Is there a complete gap above band 4 of a tetragonal lattice with space group P4̄b2?

An atom in the infinite continuum has H = −∇² + V with

V = 1.5 cos z − 0.5 (cos 2x sin z − cos 2y sin z) − 0.6 (sin 2x sin y − sin x sin 2y).

The coordinates are the phases bᵢ·r of the cell's reciprocal basis, so ∇² = ∂x² + ∂y² + 0.75∂z², with energies in units of ħ²b₁²/2m. Reciprocal vectors G = (h, j, l) have integer entries, and |G|² = h² + j² + 0.75l². Bound Δ = min E₅(k) − max E₄(k), over the whole Brillouin zone of the primitive cell.

Bounds are rounded outwards (lower ones down, upper ones up), and squared distances are rounded up. Percentages and bounds on Δ come from the printed numbers, unless marked “before rounding” or “by slope”.

Term by term V ≥ −(1.5×1 + 0.5×2 + 0.6×2) = −3.7, and subdividing the cell proves V ≥ v = −2.43.

Symmetry and time reversal leave 1/16 of the zone, a polyhedron with corners Γ = (0, 0, 0), Z = (0, 0, 1/2), X = (1/2, 0, 0), R = (1/2, 0, 1/2), M = (1/2, 1/2, 0) and A = (1/2, 1/2, 1/2), where |k|² ≤ 11/16. Plane waves up to a cutoff give upper bounds. On the rest H(k) ≥ d(G) = (|G| − |k|max)² − 2.43. If every d exceeds 1, subtracting Σ V|G⟩⟨G|V/(d − 1) over them (Schur) gives a lower matrix, whose levels below 1 are lower bounds at every k. Where a coarse search puts the edges, the two matrices give:

G² up to | waves | least d | E₄ at R | E₅ at Γ
3 | 29 | (√4 − 0.829)² − 2.43 ≈ −1.1 | ≤ 0.391, no lower bound | ≤ 0.236, no lower bound
5.75 | 81 | (√6.75 − 0.829)² − 2.43 ≈ 0.7 | ≤ 0.255, no lower bound | ≤ 0.177, no lower bound
9.75 | 147 | (√10 − 0.829)² − 2.43 ≈ 3.0 | [0.210, 0.239] | [0.147, 0.172]
14.75 | 277 | (√15.75 − 0.829)² − 2.43 ≈ 7.4 | [0.22837, 0.22919] | [0.16554, 0.16567]
20 | 455 | (√20.75 − 0.829)² − 2.43 ≈ 11.5 | [0.228703, 0.228751] | [0.165607, 0.165619]

With 455 waves, the symmetry points and corners show that Δ ≤ 0.166 − 0.228 = −0.062:

k | levels for V = 0 | lower bands, roughly | E₄ | E₅
Γ | 0, 3/4 (×2), 1 (×4) | −0.85, 0.07, 0.09 | [0.089, 0.090] | [0.165, 0.166]
Z | 3/16 (×2), 19/16 (×8) | −0.85, 0.08, 0.09 | [0.093, 0.094] | [0.169, 0.170]
X | 1/4 (×2), 1 (×4) | −0.61, −0.61, 0.22 | [0.224, 0.225] | [0.514, 0.516]
R | 7/16 (×4), 23/16 (×8) | −0.61, −0.61, 0.23 | [0.228, 0.229] | [0.517, 0.518]
M | 1/2 (×4), 5/4 (×8) | −0.38, −0.38, −0.36 | [−0.358, −0.357] | [0.878, 0.879]
A | 11/16 (×8) | −0.37, −0.37, −0.35 | [−0.353, −0.352] | [0.807, 0.808]

In between, use that H(k) − |k|² is affine in k. Cut the domain into eight cells and freeze the four lowest states of each centre. Their top Ritz value is at least E₄ and convex in k, so the corners prove E₄ ≤ 0.547, as the worst cell keeps the better bound that the same test gave on a larger cell, from which it was cut:

corners (worst 6 cells) | top Ritz value there | bound kept from a larger cell
Γ, Z, R, (1/4, 1/4, 1/4) | 0.228, 0.186, 0.368, 0.556 | 0.547 on Γ, Z, R, A
(1/4, 1/4, 1/4), Z, R, (1/4, 1/4, 1/2) | 0.338, 0.447, 0.344, 0.316 | –
Γ, X, (1/4, 1/4, 0), (1/4, 1/4, 1/4) | 0.444, 0.339, 0.311, 0.336 | –
Γ, X, R, (1/4, 1/4, 1/4) | 0.322, 0.338, 0.391, 0.430 | –
(1/4, 1/4, 1/4), X, R, A | 0.212, 0.401, 0.360, −0.280 | –
(1/4, 1/4, 1/4), X, M, A | 0.225, 0.375, −0.325, −0.272 | –

For E₅, cut the domain afresh, and in each cell add to the lower matrix a large multiple of the projector on the centre's four lowest states. That has rank four, so the least eigenvalue μ is still at most E₅. For any point c, μ − |k − c|² is concave in k, so its least value at the corners bounds the whole cell. With rounded entries this gives E₅ ≥ 0.115:

corners (worst 6 cells) | μ there | c | squared distance to c | least difference
Γ, X, R, A | 0.127, 0.423, 0.426, 0.724 | (0.08, 0, 0.08) | 0.012, 0.182, 0.309, 0.559 | 0.115
(0, 0, 1/4), Z, (1/4, 0, 1/4), (1/4, 1/4, 1/4) | 0.127, 0.129, 0.446, 0.392 | (0, 0, 0.37) | 0.011, 0.013, 0.074, 0.136 | 0.116
(1/4, 0, 1/4), Z, R, (1/4, 1/4, 1/4) | 0.437, 0.123, 0.429, 0.445 | Z | 0.110, 0, 0.250, 0.172 | 0.123
(1/8, 0, 1/8), (0, 0, 1/4), (1/4, 0, 1/4), (1/8, 1/8, 1/8) | 0.340, 0.123, 0.446, 0.360 | (0, 0, 1/4) | 0.028, 0, 0.063, 0.043 | 0.123
Γ, X, M, A | 0.129, 0.404, 0.865, 0.705 | (0.04, 0.04, 0.04) | 0.005, 0.215, 0.425, 0.582 | 0.123
Γ, (0, 0, 1/4), (1/8, 0, 1/8), (1/8, 1/8, 1/8) | 0.135, 0.137, 0.323, 0.374 | (0, 0, 0.12) | 0.011, 0.013, 0.016, 0.032 | 0.124

Conversely, E₄ ≥ 0.30981 at about (0.164, 0.164, 0.477), found by the bisection below, and E₅ ≤ 0.165619 at Γ, so Δ ≤ −0.144191. The slack is the distance to that, as a share of its size. Now bisect the worst cell repeatedly, each half keeping its parent's bound if that is better. Here the corner values and distances aren't rounded. For comparison, the last column uses only that √(E + 2.43) has slope at most 1 in k, with at least as many cells.

cells | max E₄ ≤ | min E₅ ≥ | Δ ≥ | slack | time | Δ ≥, by slope
3 + 3 | 1.002 | 0.081 | −0.921 | 539% | 2.5 s | −2.947
8 + 8 | 0.547 | 0.116 | −0.431 | 199% | 8.4 s | −2.125
40 + 40 | 0.373 | 0.130 | −0.243 | 69% | 39 s | −1.098
200 + 200 | 0.323 | 0.157 | −0.166 | 15% | 180 s | −0.581
800 + 800 | 0.31050 | 0.16552 | −0.14498 | 0.55% | 700 s | −0.350

So −0.14498 ≤ Δ ≤ −0.144191, and the bands overlap. Before rounding, the cutoff's uncertainty in the two levels behind the upper bound makes up 6.2% of this interval. The cells that could still hold the edges are too spread out to locate them. The symmetry points and corners alone overestimate Δ by at least 0.165 − 0.229 + 0.1441 = 0.0801.

The same proof at other depths gives:

V scaled by | max E₄ | min E₅ | Δ
0.5 | [0.869, 0.883] | [0.621, 0.638] | [−0.262, −0.231]
1 | [0.30981, 0.31050] | [0.16552, 0.165619] | [−0.14498, −0.144191]
1.5 | [−0.447, −0.427] | [−0.446, −0.440] | [−0.019, 0.007]
2 | [−1.238, −1.221] | [−1.084, −1.080] | [0.137, 0.158]

The gap opens between 1 and 2 times this depth.